Casimir inequalities for the spin-½ Heisenberg Lieb ladder

Each cell n ∈ ℤ has spins aₙ, bₙ, cₙ, dₙ and fₙ of length ½ (ħ = 1), and

H = Σₙ [4 (aₙ·dₙ + dₙ·aₙ₊₁ + cₙ·fₙ + fₙ·cₙ₊₁) + 3 (aₙ·bₙ + bₙ·cₙ)].

Bound the ground-state energy per cell, e, in exact rationals by adding angular momenta.

Bounds and percentage ranges are rounded outwards (lower ends down, upper ends up), but a fraction's decimal after ≈ is rounded to the nearest. The gap and percentages come from the printed bounds.

Averaged over n, let x = ⟨aₙ·dₙ + cₙ·fₙ + dₙ·aₙ₊₁ + fₙ·cₙ₊₁⟩/4 and y = ⟨aₙ·bₙ + bₙ·cₙ⟩/2, so that e = 16x + 6y. A block here is two groups of spins, with one coupling inside each and one between them. The pairs in a group of total length A add up to [A(A + 1) − Σs(s + 1)]/2, and groups of lengths A ≥ B have a scalar product in [−B(A + 1), AB]. A block's lowest level, averaged over its images under the lattice's symmetries, is a linear inequality on the means, and a linear program combines these.

Single bonds give x ≥ −3/4 and y ≥ −3/4, so e ≥ −12 − 9/2 = −33/2 = −16.5.

Blocks of three spins:
- d₁·(a₁ + a₂) ≥ −½×(1 + 1), so x ≥ −1/2 (the last optimum had −3/4).
- a₁·(b₁ + d₁) ≥ −½×(1 + 1), so x + y ≥ −1 (was −3/2).
Then e = 10x + 6(x + y) ≥ −5 − 6 = −11. An optimal point is x = −1/2, y = −1/2.

Blocks of four spins:
- a₂·(d₁ + b₂ + d₂) ≥ −½×(3/2 + 1), so 2x + y ≥ −5/4 (was −3/2).
Then e = 4x + 6(2x + y) ≥ −2 − 15/2 = −19/2 = −9.5. An optimal point is x = −1/2, y = −1/4. Such blocks of five or six gain nothing in x and y alone.

All two-group blocks of up to six among seven consecutive spins (ordered a₁, b₁, c₁, d₁, f₁, a₂, …), with 13 unknowns, stay at −19/2.

From above, take products of blocks in which two groups at full length are coupled to their least total spin. The projection theorem gives the moments, and a bond between blocks has their product. Periods of 1 and 2 cells were searched.
- Single spins, repeated every cell: point a₁, c₁ up and b₁, d₁, f₁ down. Then x = −1/4 and y = −1/4, so e ≤ −11/2 = −5.5.
- Pairs, repeated every cell: couple c₁ with f₁ to a singlet, so that ⟨c₁·f₁⟩ = −3/4; likewise d₁ with a₂; point b₁ up. Then x = (−2×3/4 + 2×0)/4 = −3/8 and y = 0, so e ≤ −6.
- Up to five spins, repeated every two cells: couple a₁ + c₁ (spin 1) with b₁ to total spin ½, pointing up, so that, for example, ⟨a₁·b₁⟩ = −1/2, ⟨aᶻ₁⟩ = 1/3 and ⟨bᶻ₁⟩ = −1/6; likewise d₁ + d₂ with a₂, pointing down; couple f₁ + b₂ + f₂ (spin 3/2) with c₂ to total spin 1, pointing down, so that, for example, ⟨f₁·c₂⟩ = −5/12, ⟨fᶻ₁⟩ = −5/12 and ⟨cᶻ₂⟩ = 1/4. Then x = (−2×5/36 − 2×5/12 − 2×1/2 − 2×1/9)/8 = −7/24 and y = (−2×1/2 − 5/72 − 5/12)/4 = −107/288, so e ≤ −331/48 ≈ −6.8958.

Numerically, weighted clusters of 13 spins certify e ≥ −8.795 (0.5 s for the best cluster tried), and a matrix-product state of bond dimension 32 certifies e ≤ −8.567 (2 s). The gap between the rational bounds −19/2 and −331/48 is 2.60, about 30% of |e| ≈ 8.567. By the numerical bounds, the rational lower bound's own error is 27 to 36% of that gap.

The matrix-product state has x = −0.4025 and y = −0.3544 (uncertified). Its excess over −19/2 is the sum of each inequality's slack times its multiplier:

inequality | slack | multiplier | product
x ≥ −1/2 | 0.0975 | 4 | 0.3900
2x + y ≥ −5/4 | 0.0906 | 6 | 0.5436

These products, from the rounded means, add up to 0.9336.

With coupling J on the y bonds, e = 16x + 2Jy. Other blocks then matter too:
- b₁·(a₁ + c₁) ≥ −½×(1 + 1), so y ≥ −1/2.

J | optimal x, y | e ≥
0 to 4 | −1/2, −1/4 | −8 − (1/2)J
4 to 16 | −3/8, −1/2 | −6 − J